³⁴S in the s1/2–d3/2 shell model with a quadrupole force, spin 3

³⁴S is modelled as two protons and four neutrons outside an inert ²⁸Si core, in the finite basis of the orbits 1s1/2 and 0d3/2 at ε = 0 and 1.3 MeV. They interact only through the force −0.25 MeV·(r₁r₂/b²)² P₂(cos θ₁₂) between distinct nucleons, for oscillator orbitals of length b. Bound E, the lowest of the 8 levels with spin I = 3.

After allowing for any numerical error, bounds are rounded outwards (lower ones down, upper ones up). Gaps come from the printed numbers.

Diagonal elements of the interaction V, in MeV:
s1/2–s1/2, J = 0, 1: 0, 0
s1/2–d3/2, J = 1, 2: −0.50, −0.10 (T = 0) and 0.50, 0.10 (T = 1)
d3/2–d3/2, J = 0…3: −0.61, −0.12, 0.37, −0.12
Between J = 0 pairs in s1/2, d3/2, V ≈ [0, −0.71; −0.71, −0.61].

Average over all determinants of protons (s1/2)², neutrons (s1/2)² (d3/2)². Pair counts times means of the unrounded V, isospin 0 then 1, are 2·(−0.250) + 6·0.250 for s1/2–d3/2 and 1·0.204 for d3/2–d3/2, with a mean of 0 for the other 6 pairs. With Σε = 2.6, this centroid, taken without regard to spin, is 3.80.

H is the sum over 15 pairs of V + (ε₁ + ε₂)/5, whose lowest eigenvalues, with their (J, T), are at least −0.755 (0, 1), −0.733 (1, 0), −0.036 (1, 0) and 0.159 (2, 0). So E ≥ 15·(−0.755) ≥ −11.33. By Yang's bound one pair state holds at most 6·8/(2·12) = 2 pairs, so filling the multiplets gives E ≥ 6·(−0.755) + 6·(−0.733) + 3·(−0.036) ≥ −9.04.

Minimizing ⟨H⟩ over two-body density matrices that obey necessary conditions gives a lower bound. Coupled to good angular momentum, the matrix has 15 entries, with ⟨I²⟩ = 12 (which fixes the spin only on average) and ⟨T²⟩ ≥ 2. D, Q and G require ⟨O†O⟩ ≥ 0 for O = aa, a†a† and a†a, and T1 and T2 require ⟨O†O + OO†⟩ ≥ 0 for a†a†a† and a†a†a, in blocks labelled by the rank and isospin of O. Where a row's optimum clearly violates a block not yet imposed, one is named. The last row gives up isospin averaging, to fix exactly Z = 2 valence protons.
conditions | blocks, largest size | E ≥ | gap | violated eigenvalue | time
D | 6, 3 | −3.24 | 742% | G(1, 0): −2.5 | 20 ms
DQ | 12, 3 | −2.61 | 683% | G(1, 0): −1.4 | 30 ms
DG | 14, 4 | 2.94 | 169% | Q(1, 0): −0.15 | 30 ms
DQG | 20, 4 | 3.04 | 160% | T2(1/2, 1/2): −0.19 | 30 ms
+T1 | 27, 5 | 3.69 | 100% | T2(1/2, 1/2): −0.077 | 40 ms
+T2 | 36, 17 | 3.77 | 93% | – | 70 ms
+sharp Z | 40, 33 | 3.95 | 76% | – | 0.2 s
From above, diagonalization (12 states, 9 ms) gives 4.77. So 3.95 ≤ E ≤ 4.77 MeV, with the lower bound from the +sharp Z row, whose own certificate isn't printed. Gaps to that upper bound are shares of 1.08 MeV, the depth of V's lowest eigenvalue.

In the trial state, the DQG certificate's squares make up its gap of 1.73 MeV (G 44%, D 35%, Q 21%). Of its 8 G blocks, these matter most. Listed, from unrounded values, are the lowest eigenvalue at the DQ optimum, the MeV lost if the block is dropped, its squares' value in the trial state, and the main transitions in its leading square.
block | eigenvalue | loss | value | transitions
(1, 0) | −1.39 | 1.6 | 0.34 | 70% d3/2→s1/2, 13% s1/2→s1/2, 12% s1/2→d3/2
(2, 0) | −0.80 | 0.068 | 0.12 | 72% d3/2→s1/2, 28% s1/2→d3/2
(1, 1) | −0.55 | 0.048 | 0.30 | 45% d3/2→d3/2, 43% d3/2→s1/2, 11% s1/2→d3/2

The orbits' occupations (uncertified), and the number of pairs in the fullest J = 0 isotriplet:
optimum | s1/2 | d3/2 | pairs
DQ | 2.00 | 4.00 | 7.00
DQG | 2.75 | 3.25 | 2.12
+T1 | 3.07 | 2.93 | 2.08
+T2 | 3.18 | 2.82 | 1.99
diagonalization | 2.62 | 3.38 | 1.10

The lowest level of each of these spins, with the same H, has these two lower bounds and upper bound:
I | DQG | +T2, proton number fixed exactly | E ≤
0 | 1.42 | 2.04 | 2.05
1 | 1.68 | 2.34 | 4.10
2 | 2.21 | 2.98 | 3.13
3 | 3.04 | 3.95 | 4.77
4 | 4.19 | 5.29 | 5.30
Above the I = 0 level, I = 2 lies at 0.93 to 1.09, I = 1 lies at 0.29 to 2.06 and I = 3 lies at 1.90 to 2.73 MeV, and I = 4 lies above it too. A mixture of the I = 0 and 4 trial states has the same ⟨I²⟩ as I = 3 and an energy of at most 4.00, so no further positivity condition could lift that spin's bound above that energy.